Bounds on the magnetization curve of the spin-1/2 Heisenberg antiferromagnet on the deltoidal trihexagonal lattice, J = (1/2, 1)

Spins 1/2 sit on the infinite deltoidal trihexagonal lattice (the dual of the tiling 3.4.6.4). Its 2D cell has six sites (A, B1 to B3, C1, C2), and B1(−1,1) is B1 shifted by (−1,1) cells. Each cell's twelve bonds form two symmetry classes:
class 1, J₁ = 1/2: A–B1, A–B1(−1,1), A–B2, A–B2(−1,0), A–B3, A–B3(0,1) (making a connected net)
class 2, J₂ = 1: B1–C1, B1–C2, B2–C1(0,1), B2–C2, B3–C1, B3–C2(−1,0) (making a connected net)
H = Σ J Sᵢ·Sⱼ − h Σ Sᶻᵢ counts each bond once, with ħ = 1. Bound the ground-state energy per site e at every h ≥ 0, and the field h* at which all spins become polarized.

Decimal bounds and ranges are rounded outwards (lower ends down, upper ends up). Gaps come from the rounded bounds.

Let c₁, c₂ be the mean of ⟨S·S⟩ over each class, and m that of ⟨Sᶻ⟩, which by site letter is m = (1/6)m(A) + (1/2)m(B) + (1/3)m(C). Then e = (1/2)c₁ + c₂ − hm. A piece with total spin T has Tᶻ ≤ T, so any rising line under its levels, plotted against T, is an operator inequality in Tᶻ. Averaged over the piece's symmetry copies, it holds for these means in any state. S₁, S₂, … are a piece's spins as listed, and a sum of spins shares its letter with its quantum number.

The bond A–B1 has levels −3/4, 1/4 at T = 0, 1, so c₁ ≥ max[−3/4, m(A) + m(B) − 3/4].
The bond B1–C1 likewise gives c₂ ≥ max[−3/4, m(B) + m(C) − 3/4].
(a) On the four-arm star {B1, A, C1, C2, A(1,−1)}, K = S₂+S₃+S₄+S₅ and T = S₁+K give S₁·K = (1/2)T(T+1) − (1/2)K(K+1) − 3/8. Its lowest level for each T is −1, −3/2, 1 at T = 1/2, 3/2, 5/2, and Tᶻ averages to 2m(A) + m(B) + 2m(C). So
  2c₁ + 2c₂ ≥ max[−3/2, 5m(A) + (5/2)m(B) + 5m(C) − 21/4].
(b) On the three-arm star {C1, B1, B3, B2(0,−1)}, K = S₂+S₃+S₄ and T = S₁+K give S₁·K = (1/2)T(T+1) − (1/2)K(K+1) − 3/8. Its lowest level for each T is −3/4, −5/4, 3/4 at T = 0, 1, 2, and Tᶻ averages to 3m(B) + m(C). So
  3c₂ ≥ max[−5/4, 6m(B) + 2m(C) − 13/4].
(c) On the square {A, C1, B1, B3} (opposite corners first), K = S₁+S₂, L = S₃+S₄ and T = K+L give K·L = (1/2)T(T+1) − (1/2)L(L+1) − (1/2)K(K+1). Its lowest level for each T is −2, −1, 1 at T = 0, 1, 2, and Tᶻ averages to m(A) + 2m(B) + m(C). So
  2c₁ + 2c₂ ≥ max[−2, m(A) + 2m(B) + m(C) − 2, 2m(A) + 4m(B) + 2m(C) − 3].

Minimizing e under these, with c₁ ≤ 1/4, c₂ ≤ 1/4, |m(A)| ≤ 1/2, |m(B)| ≤ 1/2 and |m(C)| ≤ 1/2, gives a broken line:
h | optimal c₁, c₂ | optimal m(A), m(B), m(C) | e ≥
0 to 3/2 | −1/3, −5/12 | 1/3, −1/6, 1/2 | −7/12 − (5/36)h
3/2 to 3 | −1/12, −5/12 | 1/2, 1/6, 1/6 | −11/24 − (2/9)h
above 3 | 1/4, 1/4 | 1/2, 1/2, 1/2 | 3/8 − (1/2)h
As e is concave in h, and its slope is at least −1/2, only the corners need proof, each by a positive combination of the inequalities:
  h = 0: e = (1/2)(c₁ + c₂) + (1/2)c₂ ≥ −3/8 − 5/24 = −7/12
  h = 3/2: e = (1/4)(c₂ − m(B) − m(C)) + (1/4)c₂ + (1/4)(2c₁ + 2c₂ − m(A) − 2m(B) − m(C)) ≥ −3/16 − 5/48 − 1/2 = −19/24
  h = 3: e = (1/2)(c₁ − m(A) − m(B)) + (c₂ − m(B) − m(C)) ≥ −3/8 − 3/4 = −9/8

Trial states give upper bounds. In the cone state the spins have azimuth 0° at A, 180° at B1, 180° at B2, 180° at B3, 0° at C1, 0° at C2 in every cell, and one polar angle θ. So e ≤ −(3/8) sin²θ + (3/8) cos²θ − (1/2)h cos θ, which is least at cos θ = (1/3)h, up to 1.
State 1 has A, C1 and C2 down and the rest up: c₁ = −1/4, c₂ = −1/4 and m = 0, so e ≤ −3/8.
State 2 has all spins up: c₁ = 1/4, c₂ = 1/4 and m = 1/2, so e ≤ 3/8 − (1/2)h.

The pieces are added one at a time below. Gaps are relative to 0.375, the size of the trial energy at h = 0. The last column is what the inequalities allow once e is at most the trial energy, before that is rounded.
h | e ≥ from bonds | with (a) | with (b) | with (c) | e ≤ | gap | m over its saturated value
0 | −1.125 | −0.750 | −0.584 | −0.584 | −0.375 (state 1) | 56% | ≤ 0.50
0.5 | −1.125 | −0.813 | −0.674 | −0.653 | −0.395 (cone) | 69% | ≤ 0.59
1 | −1.125 | −0.875 | −0.764 | −0.723 | −0.458 (cone) | 71% | ≤ 0.67
1.5 | −1.125 | −0.938 | −0.855 | −0.792 | −0.562 (cone) | 61% | ≤ 0.75
2 | −1.125 | −1.000 | −0.945 | −0.903 | −0.708 (cone) | 52% | 0.12 to 0.84
2.5 | −1.125 | −1.063 | −1.035 | −1.014 | −0.895 (cone) | 32% | 0.25 to 0.92

Above h = 3 the lower bound equals the polarized state's energy, so h* ≤ 3. The cone is lower than that state up to h = 3. So h* = 3 exactly.